Two qubits with XY exchange, and two modes with transverse and bond coupling

With Pauli matrices X, Y, Z and untruncated oscillators a and b, in units of a's quantum,
H = 1.5(Z₁ + Z₂) + X₁X₂ + Y₁Y₂ + a†a + 0.5b†b + 0.6X₂(a + a†) + 0.3(X₁X₂ + Y₁Y₂)(b + b†).
Bound the ground energy E from below, by sums of squares and by constraints on the ground state's moments.

Bounds are rounded outwards (lower ones down, upper ones up). Gaps and percentages come from the printed numbers, unless stated otherwise.

H is real and commutes with Z₁Z₂(−1)^(a†a). A Ritz state with up to 10 quanta gives E ≤ −3.14206126, which is S ≈ 0.142 below the uncoupled level at −3.000. Dropping the squares A†A with A = 0.6X₂ + a and 0.5A†A with A = 0.6(X₁X₂ + Y₁Y₂) + b leaves −0.72 + 1.5(Z₁ + Z₂) + X₁X₂ + Y₁Y₂ + 0.36Z₁Z₂, so E ≥ −3.3600, a gap of 1.5 S.

Any other squares A†A may be dropped too, if what remains acts on the qubits alone. Letting A combine a, a†, b, b† and qubit operators of the same symmetry gives −3.1946, closing 76% of that gap. Further terms in A, the best pair first, with the runners-up in brackets:
iY₁Z₂a and iY₁Z₂a†: −3.1613, 91% closed (in their place, the pair with iY₁Z₂b would reach about −3.1613 and that with iY₁b −3.1635).
X₂a and X₂a†: −3.1511, 96% closed (in their place, the pair with X₁X₂b would reach about −3.1529 and that with X₁a −3.1529).
X₁X₂b and X₁X₂b†: −3.1461, 98% closed (in their place, the pair with iY₁X₂b would reach about −3.1470 and that with iY₂a −3.1475).
X₁a and X₁a†: −3.1448, 99% closed (in their place, the pair with iZ₁Y₂a would reach about −3.1448 and that with iY₁a −3.1452).
Z₁Z₂b and Z₁Z₂b†: −3.1441, 99% closed (in their place, the pair with Y₁Y₂b would reach about −3.1442 and that with Z₁b −3.1442).

Pruned and rounded, such a certificate is H = R + Σ Qᵢⱼvᵢ†vⱼ, with Q positive semidefinite and given by its lower triangle:
v = (1, Z₁, X₁X₂, iX₁Y₂, Y₁Y₂, b, b†, iY₁Z₂a, iY₁Z₂a†),
Q = [0.503; 0.47, 0.47; 0.492, 0.455, 0.714; −0.434, −0.437, −0.479, 0.45; 0.072, −0.016, 0.271, 0.009, 0.437; −0.029, −0.013, 0.26, −0.013, 0.247, 0.489; 0.029, 0.013, 0.04, −0.013, 0.053, 0, 0.011; −0.084, 0.083, −0.162, −0.104, −0.543, −0.006, −0.09, 0.955; −0.084, −0.083, −0.162, 0.104, −0.057, −0.09, −0.006, 0, 0.045].
Expanding reproduces H's terms with oscillators, for example:
X₂a: 0.543 + 0.057 = 0.6
X₁X₂b: 0.26 + 0.04 = 0.3
Y₁Y₂b: 0.247 + 0.053 = 0.3
a†a: 0.955 + 0.045 = 1
b†b: 0.489 + 0.011 = 0.5
b: −0.029 + 0.029 = 0
Z₁b: −0.013 + 0.013 = 0
X₁Z₂a: 0.083 − 0.083 = 0
iY₁Z₂a: −0.084 + 0.084 = 0
Z₁X₂a: 0.104 − 0.104 = 0
What remains is R = −2.63 + 0.542(Z₁ + Z₂) + 0.016X₁X₂ − 0.018Y₁Y₂ + 0.542Z₁Z₂, whose lowest eigenvalue gives E ≥ −3.174. This short version closes 85% of the first gap.

Allowing every A that is linear in the oscillators is the same as minimizing ⟨H⟩ over moments of degree 2 with all ⟨A†A⟩ ≥ 0, and gives −3.1434. An eigenstate also has ⟨[H, O]⟩ = 0, which that optimum violates. Of the most violated cases, these four gain most, with shares from unrounded bounds:
[H, X₁X₂b²] = −0.6b + 0.6Z₁Z₂b − X₁X₂b² + 3i(X₁Y₂b² + Y₁X₂b²) has the mean −0.072. Imposed alone, it closes 8.2% of what is left.
[H, Z₁Z₂b] = 0.3(X₁X₂ + Y₁Y₂) − 0.5Z₁Z₂b − 1.2i(Z₁Y₂ab + Z₁Y₂a†b) has the mean 0.010. Imposed alone, it closes 6.9% of what is left.
[H, X₁X₂a²] = −1.2X₁a − 2X₁X₂a² + 3i(X₁Y₂a² + Y₁X₂a²) has the mean −0.023. Imposed alone, it closes 2.2% of what is left.
[H, Z₁b] = 0.3i(X₁Y₂ − Y₁X₂) − 0.5Z₁b + 2i(X₁Y₂b − Y₁X₂b) + 0.6i(X₁Y₂b² + X₁Y₂b†b − Y₁X₂b² − Y₁X₂b†b) has the mean −0.0046. Imposed alone, it closes 2.0% of what is left.
A ground state has ⟨O†[H, O]⟩ ≥ 0 as well, since O cannot lower its energy. The cases that limit the fourth moments are
O = a²: ⟨1.2X₂a†²a + 2a†²a²⟩ ≤ 0.
O = ab: ⟨0.6X₂a†b†b + 0.3(X₁X₂a†b†a + Y₁Y₂a†b†a) + 1.5a†b†ab⟩ ≤ 0.
O = b²: ⟨0.6(X₁X₂b†²b + Y₁Y₂b†²b) + b†²b²⟩ ≤ 0.

In the table O runs over the products whose commutator fits the degree, and ⟨Oᵢ†[H, Oⱼ]⟩ is a positive matrix.
constraints | moments | lower bound | gap/S | time
degree 2: squares | 65 | −3.1434 | 0.0094 | 20 ms
and [H, O] | 65 | −3.14261 | 0.0039 | 20 ms
and O†[H, O] | 65 | −3.14261 | 0.0039 | 40 ms
degree 4: squares alone | 291 | −3.1434 | 0.0094 | 0.2 s
and O†[H, O] for O = a², ab, b² | 291 | −3.142114 | 3.7e-4 | 0.1 s
and [H, O] | 291 | −3.142084 | 1.6e-4 | 0.2 s
and O†[H, O] | 291 | −3.14206127* | 7.0e-8 | 0.6 s
*Proved, but the solver was too inaccurate to tell whether these constraints give more.
Squares of degree 4 alone gain nothing, as their quartic terms cannot cancel. The solver's residuals are bounded with the ground state's ‖aᵏψ‖ ≤ 0.6ᵏ and ‖bᵏψ‖ ≤ 1.2ᵏ, which follow from taking those powers for O. Maximizing ⟨H⟩ under the last row's constraints gives E ≤ −3.1420611 with no trial state.

With ⟨H⟩ held below the Ritz bound, the sixth row encloses these moments of the equal mixture of ground states:
moment | first row's optimum (uncertified) | proved
⟨Z₁⟩ | −0.958 | [−0.9617, −0.9614]
⟨Z₂⟩ | −0.884 | [−0.8889, −0.8887]
⟨X₁X₂⟩ | −0.094 | [−0.0894, −0.0892]
⟨Y₁Y₂⟩ | −0.040 | [−0.0366, −0.0364]
⟨X₂a⟩ | −0.265 | [−0.2626, −0.2624]
⟨X₁X₂b⟩ | −0.038 | [−0.0309, −0.0307]
⟨Y₁Y₂b⟩ | −0.024 | [−0.0171, −0.0168]
⟨a²⟩ | 0.159 | [0.1574, 0.1576]
⟨a†a⟩ | 0.100 | [0.0970, 0.0971]